Consistent marginals for a spin-(1, 3/2) Heisenberg strip with two sites, one triangle and two squares per cell

Each cell n ∈ ℤ has spins aₙ and bₙ of lengths 1 and 3/2 (ħ = 1), and

H = Σₙ [−aₙ·aₙ₊₁ − aₙ·bₙ₊₁ − bₙ·aₙ₊₂ + aₙ·aₙ₊₂].

Bound the ground-state energy per cell, e, by requiring a cluster's density matrix to look translation invariant.

Gaps and percentages come from the printed, rounded numbers, unless stated otherwise.

On the consecutive sites a₁, b₁, a₂, b₂, a₃ (written a₁…a₃), sharing each term equally among its copies gives

K = −(1/2) (a₁·a₂ + a₂·a₃) − a₁·b₂ − b₁·a₃ + a₁·a₃,

whose translates add up to H. The lowest sectors of K begin at −4.530 for total spin 1 (18 multiplets), −4.542 for 2 (21) and −4.451 for 3 (17). So e ≥ −4.542 (bounds are verified and rounded outwards). Averaged over translations, the true state has the same reduced density matrix (marginal) on a₁b₁a₂ and a₂b₂a₃, and minimizing ⟨K⟩ under that condition raises the bound to −3.910. To see what matters, each row below requires one more operator to have the same mean on all its copies in the cluster. Each was picked for its gain and simplicity, from up to 13 tried at that step.

operator | copies' means in the previous optimal density matrix | e ≥ | part of the full gain so far | lost if only this row is dropped (from unrounded values)
aₙ·bₙ | −1.71, 0.31 | −4.435 | 17% | 33%
bₙ·aₙ₊₁ | 1.38, −1.73 | −3.947 | 94% | 81%
(aₙ·bₙ)² | 3.40, 2.29 | −3.921 | 98% | 4%

The multipliers of these conditions add terms that cancel between translates. Rounded, they give the certificate

K′ = −0.5 a₁·a₂ − 0.5 a₂·a₃ − a₁·b₂ − b₁·a₃ + a₁·a₃ − 0.25 a₁·b₁ + 0.25 a₂·b₂ + 0.25 b₁·a₂ − 0.25 b₂·a₃.

The multiplier of (aₙ·bₙ)² rounds to zero. The lowest sectors of K′ begin at −3.915 for total spin 0, −3.952 for 1 and −3.932 for 2. So e ≥ −3.952. The last row's −3.921 uses the multipliers before rounding, and the full −3.910 uses all the conditions, in separate certificates.

Matrix-product states of bond dimension χ give e ≤ −3.221 (χ = 2), −3.301 (χ = 4), −3.329 (χ = 8), −3.399 (χ = 16) and −3.543 (χ = 32). The best product state found has −3.382, so the correlation energy is about 0.161. The table's three lower bounds impose no condition, equal means for the terms of H, and equal marginals. The gap from the third to −3.543 is given relative to the correlation energy.

best cluster tried of each length | states | no condition | terms of H | marginals | gap | time
a₁…a₃ | 432 | −4.542 | −4.542 | −3.910 | 228% | 0.3 s
a₁…b₃ | 1728 | −4.566 | −4.542 | −3.820 | 172% | 0.3 s
a₁…a₄ | 5184 | −4.158 | −3.897 | −3.800 | 160% | 2 s

Hence −3.800 ≤ e ≤ −3.543. The lower bound comes from the marginals on a₁…a₄, by a separate certificate that is not printed. On a₁…a₄, operators outside H close 27% of the gap left at −3.897.

uncertified mean | optimum on 5 spins | on 7 | trial state
aₙ·aₙ₊₁ | −0.142 | −0.144 | −0.170
aₙ·bₙ₊₁ | 1.211 | 1.235 | 1.327
bₙ·aₙ₊₂ | 1.211 | 1.235 | 1.325
aₙ·aₙ₊₂ | −1.630 | −1.475 | −1.061
aₙ·bₙ | −1.266 | −1.077 | −0.931
bₙ·aₙ₊₁ | −1.266 | −1.077 | −0.937
(aₙ·bₙ)² | 3.345 | 3.122 | 2.996

The optimum has entropy 1.83 bits on a₁…a₃ but 3.92 on a₁b₁a₂, a drop that no translation-invariant state can have. On a₁…a₄ the drop is 1.1 bits.

With coefficient g on O = aₙ·aₙ₊₂, equal marginals within a₁…b₃ and freshly optimized trial states with χ ≤ 16 give:

g | e ≥ | e ≤ | product state | gap | ⟨O⟩ at the optimum | in the trial state
0.25 | −3.750001 | −3.749999 | −3.750000 | too little correlation energy | 1.000 | 1.000
0.5 | −3.500004 | −3.499999 | −3.500000 | too little correlation energy | 1.000 | 1.000
1 | −3.820 | −3.329 | −3.382 | too little correlation energy | −1.482 | −1.182
1.5 | −4.592 | −3.971 | −3.836 | 460% | −1.598 | −1.193
2 | −5.411 | −4.590 | −4.304 | 287% | −1.676 | −1.272